A wire network of five cells at flux 1/10 per square

· · · 1 1
2 3 4 4 ·
4 4 4 5 ·

Equal digits mark the unit squares of one cell, and thin wires follow the cells' outlines. With f = 1/10 flux quanta per square, bound the lowest eigenvalue λ of (−i d/ds − a)², where a is the vector potential along a wire and junctions are Kirchhoff. In a superconductor, λ sets the Little–Parks shift of Tc.

Bounds are rounded outwards (lower ones down, upper ones up). Percentages come from the printed bounds.

From the picture's lower left corner, the junctions are at A(1, 2), B(2, 2), C(3, 2), D(4, 2), E(0, 1), F(1, 1), G(4, 1), H(3, 0). A ring of length P whose flux is δ from an integer costs at least (2πδ/P)². Share out each wire's kinetic energy among rings:

cells enclosed | wires | P | flux | level | share | share×level ≥
1 | CD CD′ | 6 | 1/5 | π²/225 | 1/2 | 0.0219
2 | AE AF EF | 4 | 1/10 | π²/400 | 1/2 | 0.0123
3 | AB AF BF | 4 | 1/10 | π²/400 | 1/2 | 0.0123
4 | BC BF CD DG EF EH GH′ | 12 | 1/2 | π²/144 | 1/6 | 0.0114
5 | GH GH′ | 4 | 1/10 | π²/400 | 2/3 | 0.0164
2, 3 | AB AE BF EF | 6 | 1/5 | π²/225 | 1/6 | 0.0073
4, 5 | BC BF CD DG EF EH GH | 12 | 3/5 | π²/225 | 1/6 | 0.0073
2, 3, 4 | AB AE BC CD DG EH GH′ | 12 | 7/10 | π²/400 | 1/6 | 0.0041

No wire's shares may exceed 1 in all, and each wire collects share×level from every ring through it. The phase θ is for later.

wire | cells beside it | ℓ | θ = 2πf∫x dy | share used | cost per probability
AB | 3 | 1 | 0 | 5/6 | 0.0123 + 0.0073 + 0.0041 = 0.0237
AE | 2 | 2 | 0 | 5/6 | 0.0123 + 0.0073 + 0.0041 = 0.0237
AF | 2, 3 | 1 | −π/5 | 1 | 0.0123 + 0.0123 = 0.0246
BC | 4 | 1 | 0 | 1/2 | 0.0114 + 0.0073 + 0.0041 = 0.0228
BF | 3, 4 | 2 | −2π/5 | 1 | 0.0123 + 0.0114 + 0.0073 + 0.0073 = 0.0383
CD | 1, 4 | 1 | 0 | 1 | 0.0219 + 0.0114 + 0.0073 + 0.0041 = 0.0447
CD′ | 1 | 5 | −2π/5 | 1/2 | 0.0219
DG | 4 | 1 | −4π/5 | 1/2 | 0.0114 + 0.0073 + 0.0041 = 0.0228
EF | 2, 4 | 1 | 0 | 1 | 0.0123 + 0.0114 + 0.0073 + 0.0073 = 0.0383
EH | 4 | 4 | 0 | 1/2 | 0.0114 + 0.0073 + 0.0041 = 0.0228
GH | 5 | 2 | −4π/5 | 5/6 | 0.0164 + 0.0073 = 0.0237
GH′ | 4, 5 | 2 | −3π/5 | 1 | 0.0114 + 0.0164 + 0.0041 = 0.0319

The cheapest wire bounds the whole, so λ ≥ 0.0219, set by CD′. From above, London's trial state has constant modulus. If its phase winds (0, 0, 0, 1, 0) times around the cells, its loop currents 2πj obey Kirchhoff's equations, with lengths as resistances and winding − flux as the source:

6j₁ − j₄ = −1/5
4j₂ − j₃ − j₄ = −1/10
−j₂ + 4j₃ − 2j₄ = −1/10
−j₁ − j₂ − 2j₃ + 12j₄ − 2j₅ = 1 − 1/2
−2j₄ + 4j₅ = −1/10

Thus j ≈ (−0.027617, −0.019615, −0.012756, 0.034296, −0.007852), and Σj×(right side) ≈ 0.02669. Times 4π², over the total length 23, this gives λ ≤ 0.04582. The windings (0, 0, 0, 0, 0) give the next-lowest value, 0.1140.

Solving on each wire gives an exact count. The levels below k² number Σ⌊kℓ/π⌋ plus the negative pivots of the Hermitian matrix with diagonal Σ cot kℓ and off-diagonals −Σexp(iθ)/sin kℓ.

Here every kℓ is below π, so only the pivots count.

k | pivots, A to H | count
0.2127 | 11.5, 9.51, 7.46, 6.18, 7.04, 1.62, 4.39, 0.00050 | 0
0.2128 | 11.5, 9.51, 7.45, 6.18, 7.04, 1.61, 4.38, −0.0037 | 1

The count gives 0.045241 ≤ λ ≤ 0.045284. The rings reach 48% of that upper bound, and London's exceeds it by 1.2%.

The three methods at this and other fields:

flux f | rings' bound, best shares | λ | London's bound | windings
1/16 | 0.0259 | 0.0422 to 0.0423 | 0.0446 | (0, 0, 0, 0, 0)
1/10 | 0.0233 | 0.045241 to 0.045284 | 0.0459 | (0, 0, 0, 1, 0)
1/8 | 0.0245 | 0.0448 to 0.0449 | 0.0465 | (0, 0, 0, 1, 0)
3/16 | 0.0504 | 0.0963 to 0.0964 | 0.111 | (0, 0, 0, 1, 0)
1/4 | 0.0625 | 0.144 to 0.145 | 0.186 | (0, 0, 0, 2, 0)
3/8 | 0.0324 | 0.145 to 0.146 | 0.268 | (1, 1, 0, 2, 0)
1/2 | 0.0246 | 0.105 to 0.106 | 0.284 | (1, 0, 1, 2, 1)